Casimir inequalities for the spin-(3/2, 3/2, ½) Heisenberg chain with pendant triangles

Each cell n ∈ ℤ has spins aₙ, bₙ and cₙ of lengths 3/2, 3/2 and ½ (ħ = 1), and

H = Σₙ [2 (aₙ·aₙ₊₁ + aₙ·bₙ + aₙ·cₙ) + bₙ·cₙ].

Bound the ground-state energy per cell, e, in exact rationals by adding angular momenta.

Bounds and percentage ranges are rounded outwards (lower ends down, upper ends up), but a fraction's decimal after ≈ is rounded to the nearest. The gap and percentages come from the printed bounds.

Averaged over n, let x = ⟨aₙ·aₙ₊₁⟩, y = ⟨aₙ·bₙ⟩, z = ⟨aₙ·cₙ⟩ and u = ⟨bₙ·cₙ⟩, so that e = 2x + 2y + 2z + u. A block here is two groups of spins, with one coupling inside each and one between them. The pairs in a group of total length A add up to [A(A + 1) − Σs(s + 1)]/2, and groups of lengths A ≥ B have a scalar product in [−B(A + 1), AB]. A block's lowest level is a linear inequality on the means, and a linear program combines these.

Single bonds give x ≥ −15/4, y ≥ −15/4, z ≥ −5/4 and u ≥ −5/4, so e ≥ −15/2 − 15/2 − 5/2 − 5/4 = −75/4 = −18.75.

Blocks of three spins:
- a₂·(a₁ + a₃) ≥ −3/2×(3 + 1), so x ≥ −3 (the last optimum had −15/4).
- a₁·(b₁ + a₂) ≥ −3/2×(3 + 1), so x + y ≥ −6 (was −15/2).
- (a₁ + b₁ + c₁)² ≥ 3/4 (spin ½ or more) puts its three pairs' sum at or above (3/4 − 2×15/4 − 3/4)/2, so y + z + u ≥ −15/4 (was −25/4).
Then e = x + (x + y) + (y + z + u) + z ≥ −3 − 6 − 15/4 − 5/4 = −14. An optimal point is x = −3, y = −3, z = −5/4, u = 1/2.

Blocks of four spins:
- a₂·(a₁ + b₂ + a₃) ≥ −3/2×(9/2 + 1), so 2x + y ≥ −33/4 (was −9).
Then e = (2x + y) + (y + z + u) + z ≥ −33/4 − 15/4 − 5/4 = −53/4 = −13.25. An optimal point is x = −11/4, y = −11/4, z = −5/4, u = 1/4.

Blocks of five spins:
- a₂·(a₁ + b₂ + c₂ + a₃) ≥ −3/2×(5 + 1), so 2x + y + z ≥ −9 (was −19/2).
Then e = (2x + y + z) + (y + z + u) ≥ −9 − 15/4 = −51/4 = −12.75. An optimal point is x = −5/2, y = −11/4, z = −5/4, u = 1/4. Such blocks of six gain nothing in x, y, z and u alone.

All two-group blocks of up to six among seven consecutive spins (ordered a₁, b₁, c₁, a₂, …), with 15 unknowns, stay at −51/4.

From above, take products of blocks in which two groups at full length are coupled to their least total spin. The projection theorem gives the moments, and a bond between blocks has their product. Periods of 1, 2 and 3 cells were searched.
- Single spins, repeated every two cells: point a₁, b₂, c₂ up and b₁, c₁, a₂ down. Then x = −9/4, y = −9/4, z = −3/4 and u = 3/4, so e ≤ −39/4 = −9.75.
- Pairs: nothing lower was found.
- Up to five spins, repeated every two cells: couple a₁ + b₂ + c₂ (spin 7/2) with c₁ + a₂ (spin 2) to total spin 3/2, pointing up, so that, for example, ⟨a₁·a₂⟩ = −81/28, ⟨c₁·c₂⟩ = −9/28, ⟨a₁·c₁⟩ = −27/28, ⟨aᶻ₁⟩ = 81/70, ⟨cᶻ₂⟩ = 27/70, ⟨cᶻ₁⟩ = −3/10 and ⟨aᶻ₂⟩ = −9/10; point b₁ down. Then x = (−81/28 − 729/700)/2 = −1377/700, y = (−243/140 − 81/28)/2 = −81/35, z = −27/28 and u = (9/20 + 3/4)/2 = 3/5, so e ≤ −1731/175 ≈ −9.8914.

Numerically, locally translation-invariant density matrices on 7 spins certify e ≥ −12.033 (1 s for the best cluster tried), and a matrix-product state of bond dimension 32 certifies e ≤ −11.650 (2 s). The gap between the rational bounds −51/4 and −1731/175 is 2.86, about 25% of |e| ≈ 11.650. By the numerical bounds, the rational lower bound's own error is 25 to 39% of that gap.

The matrix-product state has x = −2.3142, y = −2.9145, z = −0.9714 and u = 0.7500 (uncertified). Its excess over −51/4, which includes its own error, is the sum of each inequality's slack times its multiplier:

inequality | slack | multiplier | product
2x + y + z ≥ −9 | 0.4857 | 1 | 0.4857
y + z + u ≥ −15/4 | 0.6141 | 1 | 0.6141

These products, from the rounded means, add up to 1.0998.

With coupling J on the u bonds, e = 2x + 2y + 2z + Ju. Other blocks then matter too:
- a₁·(b₁ + c₁) ≥ −3/2×(2 + 1), so y + z ≥ −9/2.
- With a₁ + b₁ of length 0, 1, 2 or 3, 4 c₁·(a₁ + b₁) + a₁·b₁ is at least 0 − 15/4 = −15/4, −4 − 11/4 = −27/4, −6 − 3/4 = −27/4 or −8 + 9/4 = −23/4, so y + 4z + 4u ≥ −27/4.

J | optimal x, y, z, u | e ≥
0 to 1 | −9/4, −13/4, −5/4, 3/4 | −27/2 + (3/4)J
1 to 2 | −11/4, −11/4, −3/4, −1/4 | −25/2 − (1/4)J
2 to 8 | −11/4, −11/4, 1/4, −5/4 | −21/2 − (5/4)J